Density-matrix conditions for a 12-site piece of the triangular lattice in the attractive Hubbard model

The sites, with one orbital each, lie on a triangular grid:

     1
   2   3       4   5
 6   7   8   9      10
              11  12

The 16 nearest-neighbour bonds are 1–2–3, 4–5, 6–7–8–9, 11–12, 1–3, 2–6, 2–7, 3–7, 3–8, 4–9, 5–10, 9–11 and 10–12. The Hamiltonian is H = −t Σ hᵢⱼ + U Σ nᵢ↑nᵢ↓, where hᵢⱼ = Σσ (c†ᵢσ cⱼσ + h.c.) hops along a bond. Here t = 1 and U = −6, so energies are in units of t.

We bound E₀, the lowest energy of this finite lattice model with 10 electrons and any spin, by minimizing ⟨H⟩ under conditions that every two-electron density matrix obeys. The dual solutions are verified in interval arithmetic.

Bounds are rounded outwards (lower ones down, upper ones up). Gaps, gains and their percentages come from the printed numbers.

The one-electron levels are −3.276, −2.075, −1.275, −1, −0.618, −0.439, 0.842, 1, 1.375, 1.618, 1.659 and 2.189, so 10 free electrons close a shell below a gap of 0.179. The best determinant found gives E₀ ≤ −34.645 and a Lanczos vector of spin 0 over 627,264 determinants gives E₀ ≤ −36.202, a correlation energy of 1.557.

Averaged over spin rotations and the four permutations of the sites that preserve H, the one- and two-electron density matrices have 1974 distinct entries, which fix ⟨H⟩ and are tied by ⟨Σnᵢ⟩ = 10 and ⟨c†c(Σnᵢ − 10)⟩ = 0. Condition D asks for ⟨A†A⟩ ≥ 0 for every combination A of products cc, which gives blocks of 78 singlet and 66 triplet pairs. Alone, it lets all 45 electron pairs take the ground state of two electrons with the one-body terms divided by 9. That energy is at least −6.0300 for a singlet and −0.5946 for a triplet, so E₀ ≥ 45×(−6.0300) = −271.3500. This puts 3.23 electrons in one orbital.

Q does the same for c†c†, and G for c†c less a constant, with 144 charge and 144 spin operators. T1 and T2 ask for ⟨A†A + AA†⟩ ≥ 0 with A made of ccc or of c†cc, in which three-electron terms cancel. Here their terms lie on at most two sites or on one of the 23 connected triples. Symmetry splits the blocks further.

conditions | largest block | seconds | E₀ ≥ | gap/correlation energy
DQ | 42 | 3.8 | −271.010 | 15081%
DG | 72 | 8.8 | −37.054 | 55%
DQG | 72 | 8.0 | −36.955 | 48%
DQG + T1 | 87 | 7.1 | −36.840 | 41%
DQG + T2 terms within a bond | 72 | 5.5 | −36.938 | 47%
DQG + T2 terms on any two sites | 200 | 7.8 | −36.590 | 25%
DQG + T1 + T2 | 269 | 15 | −36.451 | 16%

The optima found violate the missing conditions by these lowest eigenvalues, for A with a unit vector of coefficients over distinct products of spin orbitals.

optimum | Q (singlet, triplet) | G (charge, spin) | T1 (spin ½, 3/2) | T2 (spin ½, 3/2)
D | −2.0, −1.9 | −12, −13 | −3.1, −3.1 | −13, −13
DQ | imposed | −3.9, −4.2 | −0.39, −0.34 | −4.2, −4.2
DG | −0.11, −0.013 | imposed | −0.082, −0.015 | −0.10, −0.057
DQG | imposed | imposed | −0.061, −0.011 | −0.074, −0.045
DQG + T1 | imposed | imposed | imposed | −0.056, −0.039

A most violated T2 operator at the DQG optimum has 2%, 67% and 31% of its weight on one, two and three sites. Of the 0.504 that T1 and T2 gain together, T1 alone brings 23% and T2 within bonds 3%. Taking one block out of DQG lowers its unrounded bound by 233.619 for G's spin block, 0.172 for G's charge block, 0.121 for D's singlets, 0.096 for Q's singlets and 0.010 for D's triplets, and by under 0.001 for Q's triplets. Some of the uncertified optimal moments compare with the symmetry-averaged trial state's as follows.

moment | DQ | DQG | all five | trial state
⟨n₁⟩ | 0.812 | 0.795 | 0.792 | 0.754
⟨n₂⟩ | 0.850 | 0.693 | 0.671 | 0.643
⟨n₃⟩ | 0.847 | 0.680 | 0.680 | 0.697
⟨n₄⟩ | 0.821 | 0.840 | 0.837 | 0.811
⟨n₅⟩ | 0.842 | 0.995 | 1.016 | 1.103
⟨n₁↑n₁↓⟩ | 3.646 | 0.347 | 0.342 | 0.324
⟨n₂↑n₂↓⟩ | 3.806 | 0.264 | 0.246 | 0.232
⟨n₃↑n₃↓⟩ | 3.791 | 0.260 | 0.252 | 0.260
⟨n₄↑n₄↓⟩ | 3.683 | 0.364 | 0.357 | 0.344
⟨n₅↑n₅↓⟩ | 3.781 | 0.438 | 0.445 | 0.488
⟨h₁₂⟩ | 0.122 | 0.681 | 0.672 | 0.643
⟨h₁₃⟩ | 0.122 | 0.701 | 0.707 | 0.715
⟨h₂₃⟩ | 0.126 | 0.660 | 0.645 | 0.646
⟨h₃₇⟩ | 0.126 | 0.622 | 0.608 | 0.606
⟨h₃₈⟩ | 0.121 | 0.651 | 0.650 | 0.593
⟨S₁·S₂⟩ | −0.007 | −0.030 | −0.032 | −0.032
⟨S₁·S₃⟩ | −0.007 | −0.031 | −0.034 | −0.036
⟨S₂·S₃⟩ | −0.007 | −0.027 | −0.029 | −0.032
⟨S₃·S₇⟩ | −0.007 | −0.025 | −0.027 | −0.029
natural occupation 4 | 0.893 | 1.420 | 1.438 | 1.503
natural occupation 5 | 0.856 | 1.027 | 1.026 | 0.998
natural occupation 6 | 0.854 | 0.895 | 0.906 | 0.796
natural occupation 7 | 0.780 | 0.377 | 0.395 | 0.428

As U varies, the first three rungs give these lower bounds.

U | best determinant | trial spin | E₀ ≤ | DQ | DG | DQG | last gap/correlation energy
−4 | −26.849 | 0 | −28.315 | −181.405 | −28.939 | −28.854 | 37%
1 | −14.366 | 0 | −14.551 | −15.173 | −14.634 | −14.606 | 30%
2 | −12.378 | 0 | −12.982 | −14.537 | −13.307 | −13.227 | 41%
4 | −9.287 | 0 | −10.741 | −13.888 | −11.700 | −11.535 | 55%
8 | −6.462 | 0 | −8.445 | −13.369 | −10.396 | −10.104 | 84%
16 | −4.790 | 0 | −6.809 | −13.025 | −9.651 | −9.184 | 118%